Replacing an exponential by a rational function for a Yukawa well in two dimensions

(a) A particle in two dimensions has H = −∇² + V with V = −20e^(−r)/r (ħ²/2m = 1). E₀ is its lowest energy with angular momentum ℓ = 2. Enclose E₀ using only rational arithmetic for the lower bound.
(b) As in (a), with V = −60e^(−r)/r.

Bounds are rounded outwards (lower ones down, upper ones up). Gaps and percentages come from the rounded numbers as printed.

(a) Writing ψ = r²e^(2iθ)f(r) makes f a radial function in 6 dimensions, with ∇²f = f″ + 5f′/r and weight r⁵.

For real W(r), integrating ‖f′ + Wf‖² by parts gives H = A†A + U, with A = d/dr + W and U = V + div W − W², where div W = W′ + 5W/r (it is enough to treat f that vanish near r = 0). As A†A ≥ 0, E₀ ≥ inf U, and a number lies under U if the difference can be written with no negative term. Cutting the series of e^r makes the well deeper, so V may be replaced by a rational function under it.

With V ≥ −20/(r + r²) and W = (4r + 9)/(2(r + 1)),
  div W − W² = −(16r³ + 32r² − 39r − 90)/(4r(r + 1)²)
  r(r + 1)²(U + 5) = r³ + 2r² − 21r/4 + 5/2 = r(r − 1)² + 4(r − 25/32)² + 15/256 ≥ 0
so E₀ ≥ −5.

With V ≥ −20/(r + r² + r³/2) and W = (8r + 23)/(5(r + 1)),
  div W − W² = −(64r³ + 168r² − 171r − 575)/(25r(r + 1)²)
  r(r + 1)²(r² + 2r + 2)(U + 76/25) = 12r⁵/25 + 8r⁴/25 + 239r³/25 + 37r²/25 − 356r/25 + 6 = (r − 2/3)²(12r³/25 + 24r²/25 + 797r/75 + 101/9) + 4(r − 1/2)² + 1/81 ≥ 0
so E₀ ≥ −76/25 = −3.04.

Upper bound. With the true V, f = e^(−ar) has ⟨H⟩ = a² − 8a(2a/(2a + 1))⁵, least near a = 3.26. For a = 10/3, E₀ ≤ 100/9 − (80/3)(20/23)⁵ < −2.146.

So −3.040 ≤ E₀ ≤ −2.146, a gap of 8.5% of the kinetic energy (10.5). Numerically (uncertified) E₀ ≈ −2.2069. On the same scale the lower bounds −5.000 and −3.040 miss it by 27% and 7.9%, and the upper by 0.58%.

(b) With V ≥ −60/(r + r²) and W = (47r + 61)/(5(r + 1)),
  div W − W² = −(2209r³ + 4559r² + 1091r − 1525)/(25r(r + 1)²)
  r(r + 1)²(U + 483/5) = 206r³/25 + 271r²/25 − 176r/25 + 1 = (r − 1/3)²(206r/25 + 47/15) + (66/5)(r − 2/9)² ≥ 0
so E₀ ≥ −483/5 = −96.6.

With V ≥ −60/(r + r² + r³/2) and W = (38r + 49)/(4(r + 1)),
  div W − W² = −(1444r³ + 2964r² + 705r − 980)/(16r(r + 1)²)
  r(r + 1)²(r² + 2r + 2)(U + 553/6) = 23r⁵/12 + 35r⁴/12 + 2405r³/48 + 285r²/8 − 511r/24 + 5/2 = r(r − 1/4)²(23r²/12 + 31r/8 + 3323/64) + (1963/32)(r − 1/5)² + 11r/15360 + 37/800 ≥ 0
so E₀ ≥ −553/6 > −92.167.

Upper bound. With the true V, f = e^(−ar) has ⟨H⟩ = a² − 24a(2a/(2a + 1))⁵, least near a = 11.7. For a = 35/3, E₀ ≤ 1225/9 − 280(70/73)⁵ < −90.893.

So −92.167 ≤ E₀ ≤ −90.893, a gap of 0.92% of the kinetic energy (138). Numerically (uncertified) E₀ ≈ −90.9073. On the same scale the lower bounds −96.600 and −92.167 miss it by 4.1% and 0.91%, and the upper by 0.010%.